Three charges in a plane: a lower bound from the local energy, built term by term

Particles 1 and 2 move in the xy plane with masses 1 and 0.25 and charges −1 and −2, around a fixed particle 3 of charge 2. The distances of 1 and 2 from 3 are a and b, and from each other u. Throughout, ∇² stands for Σ∇ᵢ²/mᵢ and ∇f·∇g for Σ∇ᵢf·∇ᵢg/mᵢ, summed over the moving particles. E is the ground-state energy. In units with ħ = 1, in which the Coulomb energy of unit charges at unit distance is 1,
  H = −∇²/2 + V, with V = −2/a − 4/b + 2/u.
A large variational calculation gives E ≈ −10.8733 (computed), and the continuum starts at −8. The task is to prove a lower bound without a basis set.

The configurations are |a − b| ≤ u ≤ a + b. The cosines of the triangle's angles at 1, 2 and 3 are c₁ = (a² + u² − b²)/(2au), c₂ = (b² + u² − a²)/(2bu) and c = (a² + b² − u²)/(2ab). The lowest state is unique and has no nodes, so it is a function of a, b and u. With Δ = ∇²,
  |∇a|² = 1, |∇b|² = 4, |∇u|² = 5, ∇a·∇b = 0, ∇a·∇u = c₁, ∇b·∇u = 4c₂, Δa = 1/a, Δb = 4/b, Δu = 5/u.

The local energy of φ = exp(−S) is
  W = Hφ/φ = V + ΔS/2 − |∇S|²/2.
For any state ψ of this form, integration by parts gives ⟨ψ|H − W|ψ⟩ = ∫|∇ψ − ψ∇φ/φ|²/2 ≥ 0, so E ≥ inf W (Barta's inequality). Here S must be finite inside the region. It may have cusps, but no kink across a surface, which would add a delta function to W. W is concave in the coefficients of S, so optimizing them is a convex problem with one constraint for each configuration, and only a few constraints are active. Adding a multiple of f to S changes W at the rate Δf/2 − ∇S·∇f. It can raise the best bound by at most its coefficient times the sum of these rates, weighted by the active constraints' Lagrange multipliers. Limits are for ε → 0⁺. Where W diverges, the constraint is that its leading coefficient is not negative, and the rates are those of that coefficient. The rates use the printed coefficients. Multipliers and optimized values are only computed. The multipliers add up to 1, apart from those where W diverges, and negligible ones are left out. “Proved” means that W ≥ the bound, with its denominators cleared, was verified rigorously for all configurations by Bernstein subdivision. Proved bounds are rounded down, and the gaps and their percentages come from the bounds and E as printed.

Start with S = αa + βb + γu, for which
  W = (α − 4)/(2a) + 2(β − 2)/b + (5γ + 4)/(2u) − α²/2 − 2β² − 5γ²/2 − αγc₁ − 4βγc₂.
With γ = 0, β = 2 and α = 4, E ≥ −16 is proved, which leaves a gap of 5.1 to the computed E.
At the optimum, the active constraints are:
  (1) a = 0.5, b = 1/ε + 0.5, u = 1/ε (particle 2 far away, in line on the same side of 3): W → −α²/2 + αγ − 2β² − 4βγ − 5γ²/2 + α − 4, multiplier 0.5
  (2) a = 1/ε + 0.5, b = 0.5, u = 1/ε (particle 1 far away, in line on the same side of 3): W → −α²/2 − αγ − 2β² + 4βγ − 5γ²/2 + 4β − 8, multiplier 0.5
  (3) a = ε, b = 0.5 + ε, u = 0.5 (particle 1 at 3, in line on the same side of 3): εW → α/2 − 2, multiplier 7
  (4) a = 0.5 + ε, b = ε, u = 0.5 (particle 2 at 3, in line on the same side of 3): εW → 2β − 4, multiplier 3
Constraint (1) lies on a = ℓ, b = 1/ε + ℓ, u = 1/ε for some ℓ, where
  W → (α − 4)/(2ℓ) − (α − γ)²/2 − 2(β + γ)².

Each new term comes from a scan of simple ones, with constants sized from the variational wave function. Every candidate in turn is added, with all the coefficients roughly optimized, and one is picked by how much of the gap it closes, with a penalty for a long Δf. The other candidates shown are sampled afterwards, favouring those that gain, but leaving out any that beat it or nearly tie. Pairs of the candidates shown are tried too, though some may be skipped. A pair is kept only if it looks clearly better than those tried that include the term picked and have no tiny coefficient. The search also tries dropping a term that it added earlier, or changing any constant in it. These tries are reported only when they are adopted.

Round 1. About 180 candidates are tried for a term δf, including these:
  f = b²/(a + u), Δf = 16/(a + u) − b²/(a(a + u)²) − 5b²/(u(a + u)²) − 16bc₂/(a + u)² + 4b²(3 + c₁)/(a + u)³.
  f = a²/(b + u), Δf = 4/(b + u) − 4a²/(b(b + u)²) − 5a²/(u(b + u)²) − 4ac₁/(b + u)² + 2a²(9 + 8c₂)/(b + u)³.
  f = (a − b)/(0.3 + a + b), Δf = 1/(a(0.3 + a + b)) − 4/(b(0.3 + a + b)) − (a − b)/(a(0.3 + a + b)²) − 4(a − b)/(b(0.3 + a + b)²) + 6/(0.3 + a + b)² + 10(a − b)/(0.3 + a + b)³.
  f = bu/(0.5 + b + u), Δf = 5b/(u(0.5 + b + u)) + 4u/(b(0.5 + b + u)) + 8c₂/(0.5 + b + u) − b(15 + 8c₂)/(0.5 + b + u)² − 4u(3 + 2c₂)/(0.5 + b + u)² + 2bu(9 + 8c₂)/(0.5 + b + u)³.
With all the coefficients optimized again:
  f | rates at (1), (2), (3), (4) | weighted sum | best δ | bound
  b²/(a + u) | −9, 0, −0.5, 0 | −8 | −0.33 | −14.9
  a²/(b + u) | 0, −8, 0, −2 | −10 | −0.16 | −15.1
  (a − b)/(0.3 + a + b) | 0, 0, 1.0, −4.1 | −5.3 | no gain (meaning under about 1% of what is left to gain)
  bu/(0.5 + b + u) | −3, −4, 0, 1 | −0.5 | no gain
Keep b²/(a + u), so that S = αa + βb + γu + δb²/(a + u).
With δ = −0.3, γ = −0.01, β = 2 and α = 3.71, E ≥ −15 is proved, which leaves a gap of 4.1.
At the optimum, the active constraints are:
  (1) a = 1/ε² + 1/ε, b = 1/ε, u = 1/ε² (both far away, in line on the same side of 3): W → −α²/2 − αγ − 2β² + 4βγ − 5γ²/2, multiplier 0.64
  (2) a = 1/ε, b = 1/ε², u = 1/ε² + 1/ε (both far away, in line on opposite sides of 3): W → −α²/2 − αγ + 2αδ − 2β² − 4βγ − 4βδ − 5γ²/2 − 2γδ − 4δ², multiplier 0.36
  (3) a = 1/ε + ε, b = ε, u = 1/ε (particle 2 at 3, particle 1 far away, in line on the same side of 3): εW → 2β − 4, multiplier 3.3
  (4) a = 0.065ε, b = ε, u = 1.065ε (both at 3, in line on opposite sides of 3): the coefficient of 1/ε in W, multiplier 0.51

Round 2. About 180 candidates are tried for a term ηf, including these:
  f = ln(0.5 + a²), Δf = 8/(1 + 2a²)².
  f = b²/(2 + b), Δf = 16/(2 + b) − 20b/(2 + b)² + 8b²/(2 + b)³.
  f = ln(1 + a), Δf = 1/(a(1 + a)) − 1/(1 + a)².
  f = b²/(1 + b), Δf = 16/(1 + b) − 20b/(1 + b)² + 8b²/(1 + b)³.
With all the coefficients optimized again:
  f | rates at (1), (2), (3), (4) | weighted sum | best η | bound
  ln(0.5 + a²) | 0, 0, 0, 0 | 0 | no gain
  b²/(2 + b) | −8.0, −6.8, 0, 0 | −7.6 | −0.045 | −14.8
  ln(1 + a) | 0, 0, 0, 7.7 | 3.9 | 1.7 | −13.7
  b²/(1 + b) | −8.0, −6.8, 0, 0 | −7.6 | no gain
Keep ln(1 + a), so that S = αa + βb + γu + δb²/(a + u) + η ln(1 + a).
With η = 2, δ = −0.25, γ = −0.25, β = 2.05 and α = 1.9, E ≥ −13.8 is proved, which leaves a gap of 2.9.
At the optimum, the active constraints are:
  (1) a = 0.085, b = 1/ε + 0.001, u = 1/ε + 0.084 (particle 2 far away, 168° apart as seen from 3): multiplier 0.49
  (2) a = 0.629, b = 0.123, u = 0.506 (in line on the same side of 3): multiplier 0.46
  (3) a = 0.084, b = 1/ε + 0.084, u = 1/ε (particle 2 far away, in line on the same side of 3): multiplier 0.05

Round 3. About 180 candidates are tried for a term ζf, including these:
  f = ln(0.3 + u²), Δf = 600/(3 + 10u²)².
  f = (a − b)²/(3 + a + b)³, Δf = 2(a − b)/(a(3 + a + b)³) − 8(a − b)/(b(3 + a + b)³) + 10/(3 + a + b)³ − 3(a − b)²/(a(3 + a + b)⁴) − 12(a − b)²/(b(3 + a + b)⁴) + 36(a − b)/(3 + a + b)⁴ + 60(a − b)²/(3 + a + b)⁵.
  f = ln(2 + a + b + u), Δf = 1/(a(2 + a + b + u)) + 4/(b(2 + a + b + u)) + 5/(u(2 + a + b + u)) − 2(5 + c₁ + 4c₂)/(2 + a + b + u)².
  f = a²/(5 + b + u)², Δf = 4/(5 + b + u)² − 8a²/(b(5 + b + u)³) − 10a²/(u(5 + b + u)³) − 8ac₁/(5 + b + u)³ + 6a²(9 + 8c₂)/(5 + b + u)⁴.
  f = (u − a)²/(0.3 + b)², Δf = −2(u − a)/(a(0.3 + b)²) + 10(u − a)/(u(0.3 + b)²) + 4(3 − c₁)/(0.3 + b)² − 8(u − a)²/(b(0.3 + b)³) − 32c₂(u − a)/(0.3 + b)³ + 24(u − a)²/(0.3 + b)⁴.
  f = a²/(0.5 + b + u)², Δf = 4/(0.5 + b + u)² − 8a²/(b(0.5 + b + u)³) − 10a²/(u(0.5 + b + u)³) − 8ac₁/(0.5 + b + u)³ + 6a²(9 + 8c₂)/(0.5 + b + u)⁴.
  f = (a − b)/(3 + a + b), Δf = 1/(a(3 + a + b)) − 4/(b(3 + a + b)) − (a − b)/(a(3 + a + b)²) − 4(a − b)/(b(3 + a + b)²) + 6/(3 + a + b)² + 10(a − b)/(3 + a + b)³.
With all the coefficients optimized again:
  f | rates at (1), (2), (3) | weighted sum | best ζ | bound
  ln(0.3 + u²) | 0, 21, 0 | 9.7 | 0.079 | −13.42
  (a − b)²/(3 + a + b)³ | 0, −0.049, 0 | −0.023 | −2.9 | −13.63
  ln(2 + a + b + u) | 0, 4.8, 0 | 2.2 | 0.22 | −13.43
  a²/(5 + b + u)² | 0, −0.15, 0 | −0.069 | −6.3 | −13.33
  (u − a)²/(0.3 + b)² | 0, −19, 0 | −8.7 | −0.038 | −13.40
  a²/(0.5 + b + u)² | 0, −12, 0 | −5.5 | −0.31 | −12.71
  (a − b)/(3 + a + b) | 0, −2.4, 0 | −1.1 | −0.27 | −13.49
Keep a²/(0.5 + b + u)², so that S = αa + βb + γu + δb²/(a + u) + η ln(1 + a) + ζa²/(0.5 + b + u)².
With ζ = −0.3, η = 1.5, δ = −0.29, γ = −0.28, β = 2.006 and α = 2.4, E ≥ −12.76 is proved, which leaves a gap of 1.9.

So far, S = 2.4a + 2.006b − 0.28u − 0.29b²/(a + u) + 1.5 ln(1 + a) − 0.3a²/(0.5 + b + u)²
gives E ≥ −12.76. The gap is 37% of the first one, and 66% of the binding energy. Optimized, all the terms give −12.71, and leaving out one that was added earlier would give:
  without b²/(a + u): −15.2
  without ln(1 + a): −14.9

The search went further. Those steps are left out, as each gained little or was not proved, but they did lead to a better bound. The best one proved is E ≥ −12.47, which leaves a gap of 1.6, and comes from
  S = 2.13a + 2b − 0.27u − 0.24b²/(a + u) + 1.8 ln(1 + a) − 0.2a²/(0.5 + b + u)² − 0.25b(u − a)/(3 + a + u).